Sturm sequences for a spin-1 condensate of eleven atoms

Three boson modes hold 11 atoms with n₊ = n₋, and H = Un₀n₊ + δn₊ + g(a₊†a₋†a₀² + h.c.). Enclose the two lowest levels E₀ and E₁ for
  (a) U = 2, δ = 1, g = 1
  (b) U = 2, δ = −6, g = 1
  (c) U = 1, δ = 1, g = 3
  (d) U = −1, δ = −1, g = 1

Bounds are rounded outwards (lower ones down, upper ones up), and square roots are rounded up. Percentages come from the rounded numbers as printed, and are rounded up.

(a) In the states with n₊ = k, for k = 0 to 5, H is tridiagonal, and the squared element from k to k + 1 is cₖ = g²(k + 1)²(11 − 2k)(10 − 2k). The diagonal is d = (0, 19, 30, 33, 28, 15), and c = (110, 288, 378, 320, 150). With √c ≤ (10.5, 17, 19.5, 17.9, 12.3), Gershgorin gives E₀ ≥ −10.5. Gaussian elimination writes H − E as a sum of squares, weighted by the pivots q₀ = d₀ − E and qₖ₊₁ = dₖ₊₁ − E − cₖ/qₖ. By Sylvester's law of inertia, as many are negative as there are levels below E. They are exact fractions, shown rounded:
E | pivots (rounded) | levels below E
−7.5 | 7.50, 11.83, 13.16, 11.78, 8.34, 4.51 | 0
−7.4 | 7.40, 11.54, 12.43, 10.00, 3.39, −21.86 | 1
0.6 | −0.60, 201.73, 27.97, 18.89, 10.46, 0.06 | 1
0.7 | −0.70, 175.44, 27.66, 18.63, 10.13, −0.51 | 2
So −7.5 < E₀ < −7.4 and 0.6 < E₁ < 0.7. E₁ − E₀ is 8.1 to within 1.3%.

(b) The diagonal is d = (0, 12, 16, 12, 0, −20), and c = (110, 288, 378, 320, 150). With √c ≤ (10.5, 17, 19.5, 17.9, 12.3), Gershgorin gives E₀ ≥ −32.3.
E | pivots (rounded) | levels below E
−28.5 | 28.50, 36.64, 36.64, 30.18, 17.90, 0.12 | 0
−28.4 | 28.40, 36.53, 36.52, 30.05, 17.75, −0.05 | 1
−15.7 | 15.70, 20.69, 17.78, 6.44, −33.96, 0.12 | 1
−15.6 | 15.60, 20.55, 17.58, 6.10, −36.83, −0.33 | 2
So −28.5 < E₀ < −28.4 and −15.7 < E₁ < −15.6. E₁ − E₀ is 12.8 to within 0.8%.

(c) The diagonal is d = (0, 10, 16, 18, 16, 10), and c = (990, 2592, 3402, 2880, 1350). With √c ≤ (31.5, 51, 58.4, 53.7, 36.8), Gershgorin gives E₀ ≥ −94.1.
E | pivots (rounded) | levels below E
−78 | 78.00, 75.31, 59.58, 38.90, 19.97, 20.39 | 0
−77 | 77.00, 74.14, 58.04, 36.39, 13.85, −10.49 | 1
−39 | 39.00, 23.62, −54.76, 119.13, 30.82, 5.20 | 1
−38 | 38.00, 21.95, −64.10, 109.07, 27.60, −0.92 | 2
So −78 < E₀ < −77 and −39 < E₁ < −38. E₁ − E₀ is 39 to within 2.6%.

(d) The diagonal is d = (0, −10, −16, −18, −16, −10), and c = (110, 288, 378, 320, 150). With √c ≤ (10.5, 17, 19.5, 17.9, 12.3), Gershgorin gives E₀ ≥ −55.4.
E | pivots (rounded) | levels below E
−46.9 | 46.90, 34.55, 22.57, 12.15, 4.56, 4.00 | 0
−46.8 | 46.80, 34.45, 22.44, 11.96, 4.03, −0.39 | 1
−28.8 | 28.80, 14.98, −6.42, 69.63, 8.20, 0.52 | 1
−28.7 | 28.70, 14.87, −6.67, 67.36, 7.95, −0.17 | 2
So −46.9 < E₀ < −46.8 and −28.8 < E₁ < −28.7. E₁ − E₀ is 18.1 to within 0.6%.